The best shape of cluster for the pair-hopping model on the star lattice at n = 5/4

Spin-½ electrons move on an infinite two-dimensional lattice with sites A, B, C, D, E and F in each cell. Each cell's bonds, with the far end's cell offset in brackets, are of two types:
  α (in triangles): A–B, A–C, B–C, D–E, D–F, E–F
  β (between triangles): A–D, E–B(1,0), F–C(0,1)
Each site has three bonds.

  H = Σ_bonds [−t T_ij − W P_ij],

with T_ij = Σ_σ (c†_iσ c_jσ + h.c.), n_i = n_i↑ + n_i↓ and P_ij = c†_i↑ c†_i↓ c_j↓ c_j↑ + h.c. Here t = 1 and W = −2. There are n = 5/4 electrons per site, or 15/2 per cell, and e is the ground-state energy per site.

Which of these clusters of four sites gives the highest lower bound on e? Sites are named by position, so B10 is site B of cell (1,0).
  (a) A00 D00 E00 B10
  (b) A00 B00 D00 F00
  (c) A00 B00 C00 D00

Bounds are rounded outwards (lower ones down, upper ones up), and a tiny safety margin can shift even round values. Gaps come from the printed numbers.

Averaging a ground state over the lattice's symmetries keeps its energy and gives equivalent terms equal means. All sites are equivalent. So if a cluster operator h has the same total coefficient, for each type of term, as one cell of H − μ Σ n_i, then 6e − 7.5μ = ⟨h⟩, which is at least the lowest level λ of h over all sectors of particle number and Sᶻ. Each bound has its own best μ, and a cluster's means refer to a mixture of the lowest states of h with the right density. A cell has six α bonds and three β bonds, so with the sites numbered as listed, equal weights are:
cluster | bonds | shape | weight of a bond (α, β) | of a site
(a) | α 23, β 12 34 | path | 6, 3/2 | 3/2
(b) | α 12 34, β 13 | path | 3, 3 | 3/2
(c) | α 12 13 23, β 14 | triangle, one dangling site | 2, 3 | 3/2

Upper bounds come from trial states. Uncorrelated sites, filled at random, have energy 0. A Hartree–Fock state in a doubled cell (local spins up to 0.20, hardly any net spin, densities that differ by up to 0.30 on equivalent sites) gives e ≤ −1.0482. Separate strips holding 17/18 of the bonds, in matrix-product states of bond dimension 120, give e ≤ −1.2982. A gap is the distance from a lower bound to −1.2982, relative to the energy 1.2982 gained over the uncorrelated sites.

Each bound is at its best μ. N lists the particle numbers in one optimal mixture, with uncertified probabilities.
cluster | equal weights | optimized weights | gap | N | seconds
(a) | −2.2159 | −1.9931 | 54% | 4 (0.50), 6 (0.50) | <0.1
(b) | −1.9770 | −1.9454 | 50% | 4 (0.50), 6 (0.50) | <0.1
(c) | −1.6338 | −1.5384 | 19% | 4 (0.50), 6 (0.50) | 0.1

Cluster (c) is best either way. Here a cluster with more bonds always gives the better optimized bound. Reweighting helps (a) most, by 0.2228.

The weights of (a), at μ = 1.65, round to
  h = −6 T_23 − 3(T_12 + T_34)/2 + 12 P_23 + 6(P_12 + P_34)/2 − 0.48(n_1 + n_4)/2 − 9.42(n_2 + n_3)/2.
With 0, 1, 2, … electrons the lowest levels are about 0.00, −10.92, −22.06, −22.92, −24.338, −23.97, −24.328, −22.01, −19.80. The proved minimum gives e ≥ [−24.3379 + 1.65 × 7.5]/6 ≥ −1.9939. A separate certificate, not shown, has less rounded coefficients, and its own minimum over all particle numbers gives −1.9931.

The weights of (b), at μ = 1.54, round to
  h = −6(T_12 + T_34)/2 − 3 T_13 + 12(P_12 + P_34)/2 + 6 P_13 − 5.9(n_1 + n_3)/2 − 3.34(n_2 + n_4)/2.
The levels are about 0.00, −7.50, −15.42, −19.11, −23.218, −22.76, −23.226, −20.79, −18.48. The proved minimum gives e ≥ [−23.2261 + 1.54 × 7.5]/6 ≥ −1.9461. A separate certificate with less rounded coefficients gives −1.9454.

For (c), at μ = 0.91, h is the sum over rows of the coefficient times the average of the operators.
operators | equal share | mean at equal shares (uncertified) | optimized coefficient, rounded
T_ij on α bonds, total −6:
  T_12, T_13 | 2/3 | 0.41 | −4.55
  T_23 | 1/3 | 0.15 | −1.45
P_ij on α bonds, total 12:
  P_12, P_13 | 2/3 | −0.18 | 8.96
  P_23 | 1/3 | −0.38 | 3.04
n_i, total −5.46:
  n_1 | 1/4 | 0.95 | −3.3
  n_2, n_3 | 1/2 | 1.40 | −0.57
  n_4 | 1/4 | 1.24 | −1.59
The terms that leave no choice add −3 T_14 + 6 P_14.
The levels are about 0.00, −6.96, −14.42, −15.25, −16.054, −15.86, −16.059, −12.91, −10.92. The proved minimum gives e ≥ [−16.0595 + 0.91 × 7.5]/6 ≥ −1.5391. A separate certificate with less rounded coefficients gives −1.5384. Equal weights let ⟨n_2⟩ exceed ⟨n_1⟩ by 0.45, and the optimum brings both to about 1.25.

The gap 0.2402 of (c) splits among the terms of H by the difference of their uncertified means:
term | coefficient per site | mean in the bound | in the best trial state | part of the gap
T_ij on α bonds | −1 | 0.4719 | 0.3599 | 0.112
T_ij on β bonds | −0.5 | 0.3133 | 0.1391 | 0.087
P_ij on α bonds | 2 | −0.2043 | −0.2117 | −0.015
P_ij on β bonds | 1 | −0.5013 | −0.4455 | 0.056

Two shapes can share H, each adding its own λ. Pairing (c) with (a) or (b) gains nothing at this precision.

Result: −1.5384 ≤ e ≤ −1.2982, a gap of 19%. The lower bound comes from the separate certificate for cluster (c). The best mean-field energy found, −1.0482, is too high by 0.2500 to 0.4902.

With W set to zero, the optimized bounds become (a) −1.9687, (b) −1.9044 and (c) −1.5001, so the lead is unchanged.